Bounds on ground-state correlations in the Hubbard model on the square lattice with diagonal bonds at n = 1

Spin-½ electrons move on an infinite two-dimensional lattice. The bond vectors, in the lattice basis, are of two types:
  α (sides): (1,0), (0,1), with t = 1
  β (diagonals): (1,1), (1,−1), with t = 0.5
Each site has eight bonds.

  H = −Σ_bonds t T_ij + Σ_sites U d_i,

with T_ij = Σ_σ (c†_iσ c_jσ + h.c.), n_i = n_i↑ + n_i↓ and d_i = n_i↑ n_i↓. Here U = 5. There is n = 1 electron per site, and e is the ground-state energy per site. What can be proved about ⟨d(00)⟩ and ⟨T(00,01)⟩ and about other local means, in any ground state averaged over the translations and point symmetries of H? Sites are named by position, so 10 is the site at (1,0).

Bounds and proved ranges are rounded outwards (lower ends down, upper ends up), and a tiny safety margin can shift even round values. Percentages and ratios come from the printed numbers.

Averaging also over spin rotations changes none of the means bounded here. The state's expectation values (moments) have the given density, and obey four more kinds of constraint. Minimizing and maximizing a mean over all symmetric moments that do so is a semidefinite program, whose dual certifies the range.

Positivity: ⟨O†O⟩ ≥ 0 for every O on one bond, and for all linear combinations of the following. Operators are taken from windows: those of radius 0 to 3, counted in bonds, around the sites 00 01 10 hold 3, 15, 35 and 63 sites. The largest supplies c_i; b_i. That of radius 0 supplies S_i; {n_i, n_i²}; c_i c_i; c†_i c_j; c_i c_j; ñ_i c_j; S_i c_j; c†_i c_j c_j; S_i S_j; S_i b_j. Here a pair i, j is a bond; ñ_i = n_i − 1; b_iσ = (2n_i,−σ − 1)c_iσ; S is the spin. Adjoints and all spin components are included. Positivity is also imposed for all O on the sites 00 01 10 11. These involve 817 moments and give e ≥ −0.955.

Energy: a ground state lies below every trial state. Uncorrelated sites, filled at random so as to minimize just the on-site terms, have energy 0. A Hartree–Fock state in a doubled cell (local spins up to 0.39, hardly any net spin) gives e ≤ −0.681. Separate strips holding 3/4 of the bonds, in matrix-product states of bond dimension 120, give e ≤ −0.656. So the moments' energy is held below −0.681.

Stationarity: ⟨[H, O]⟩ = 0 for every number-conserving O. A search among O of low degree gave nine independent equations with no new moments, raising the bound to −0.951. Examples follow. We write P_ij = c†_i↑ c†_i↓ c_j↓ c_j↑ + h.c., X_ij = Σ_σ (c†_iσ c_jσ + h.c.) n_i,−σ, Y_ij = Σ_σ (c†_iσ c_jσ + h.c.)(n_i,−σ − n_j,−σ)², S_ij = ½ c†_i σ c_j + h.c. (σ being the Pauli matrices) and R_kij = c†_k↑ c†_k↓ (c_i↓ c_j↑ + c_j↓ c_i↑) + h.c.
O = Σ_σ n_i,−σ c†_iσ c_jσ − h.c., with i = 20, j = 10, gives after merging equivalent terms
  4⟨d(10)⟩ − ⟨n(10) n(11)⟩ + 4⟨S(10)·S(11)⟩ + 2⟨P(10,11)⟩ + ⟨X(10,11)⟩ + 2.5⟨Y(10,11)⟩ + 2⟨X(10,21)⟩ + ⟨X(00,20)⟩ + ⟨X(01,20)⟩ − ⟨n(10) T(11,20)⟩ − 0.5⟨n(11) T(10,20)⟩ + 4⟨S(10)·S(11,20)⟩ + 2⟨S(11)·S(10,20)⟩ + 2⟨R(10,11,20)⟩ + ⟨R(11,10,20)⟩ − 0.5⟨n(20) T(10,30)⟩ + 2⟨S(20)·S(10,30)⟩ + ⟨R(20,10,30)⟩ − 0.5⟨n(20) T(10,31)⟩ + 2⟨S(20)·S(10,31)⟩ + ⟨R(20,10,31)⟩ = 0.
Without stationarity, the moments found at the lowest and highest ⟨d(00)⟩ make it −1.25 and 1.02.
O = Σ_σ n_i,−σ c†_iσ c_jσ − h.c., with i = 22, j = 11, gives after merging equivalent terms
  2⟨d(11)⟩ + 2⟨X(11,12)⟩ − 0.5⟨n(11) n(22)⟩ + 2⟨S(11)·S(22)⟩ + ⟨P(11,22)⟩ + 2.5⟨Y(11,22)⟩ + ⟨X(11,13)⟩ + 2⟨X(01,22)⟩ + 0.5⟨X(00,22)⟩ − ⟨n(11) T(12,22)⟩ + 4⟨S(11)·S(12,22)⟩ + 2⟨R(11,12,22)⟩ − 0.5⟨n(22) T(11,13)⟩ + 2⟨S(22)·S(11,13)⟩ + ⟨R(22,11,13)⟩ − ⟨n(22) T(11,23)⟩ + 4⟨S(22)·S(11,23)⟩ + 2⟨R(22,11,23)⟩ − 0.25⟨n(22) T(11,33)⟩ + ⟨S(22)·S(11,33)⟩ + 0.5⟨R(22,11,33)⟩ = 0.
Without stationarity, the moments found at the lowest and highest ⟨d(00)⟩ make it −0.09 and 0.32.

Stability: the state is a ground state of H − μN for some chemical potential μ, so ⟨O†[H − μN, O]⟩ ≥ 0. This is imposed for linear combinations of one-site operators from the window of radius 0. Since μ is unknown, they have to conserve N. For Hermitian O it is the sum rule ⟨[O, [H, O]]⟩ ≥ 0:
  O = d(00) gives 4⟨X(00,01)⟩ + 2⟨X(00,11)⟩ ≥ 0;
  O = n(00) gives 4⟨T(00,01)⟩ + 2⟨T(00,11)⟩ ≥ 0.

The table has the proved ranges as constraints are added, and then as some are weakened again.
constraints | ⟨d(00)⟩ | ⟨T(00,01)⟩ | seconds
single bonds and energy | 0.001 to 0.467 | −0.214 to 2.000 | <0.1
positivity and energy | 0.026 to 0.214 | 0.242 to 0.810 | 12
+ stationarity | 0.037 to 0.207 | 0.249 to 0.792 | 12
+ stability | 0.037 to 0.207 | 0.249 to 0.792 | 10
no energy ceiling | 0.000 to 0.501 | −0.238 to 0.806 | 9
no energy ceiling and no stability | 0.000 to 0.501 | −0.807 to 0.806 | 8
For ⟨d(00)⟩, stationarity narrows the range by 10%. With no ceiling it is 2.9 times as wide. For ⟨T(00,01)⟩, stationarity narrows the range by 4.4%. With no ceiling it is 1.9 times as wide, and there stability cuts 35% of the range.

With all constraints, the proved ranges are these, beside uncertified values.
mean | bonds apart | proved range | best trial state
⟨d(00)⟩ | 0 | 0.037 to 0.207 | 0.101
⟨T(00,01)⟩ | 1 | 0.249 to 0.792 | 0.593
⟨T(01,10)⟩ | 1 | −0.132 to 0.595 | 0.000
⟨S(01)·S(10)⟩ | 1 | −0.552 to 0.211 | 0.150
⟨S(00)·S(01)⟩ | 1 | −0.387 to 0.110 | −0.182
⟨n(00) n(01)⟩ | 1 | 0.798 to 1.111 | 0.956
⟨n(01) n(10)⟩ | 1 | 0.785 to 1.190 | 0.996
⟨P(01,10)⟩ | 1 | −0.175 to 0.174 | −0.004
⟨P(00,01)⟩ | 1 | −0.075 to 0.156 | 0.044

The sign of the spin correlation is left open for ⟨S(01)·S(10)⟩ and ⟨S(00)·S(01)⟩. The energy itself is known to 40% of the 0.681 gained over the uncorrelated sites: −0.951 ≤ e ≤ −0.681.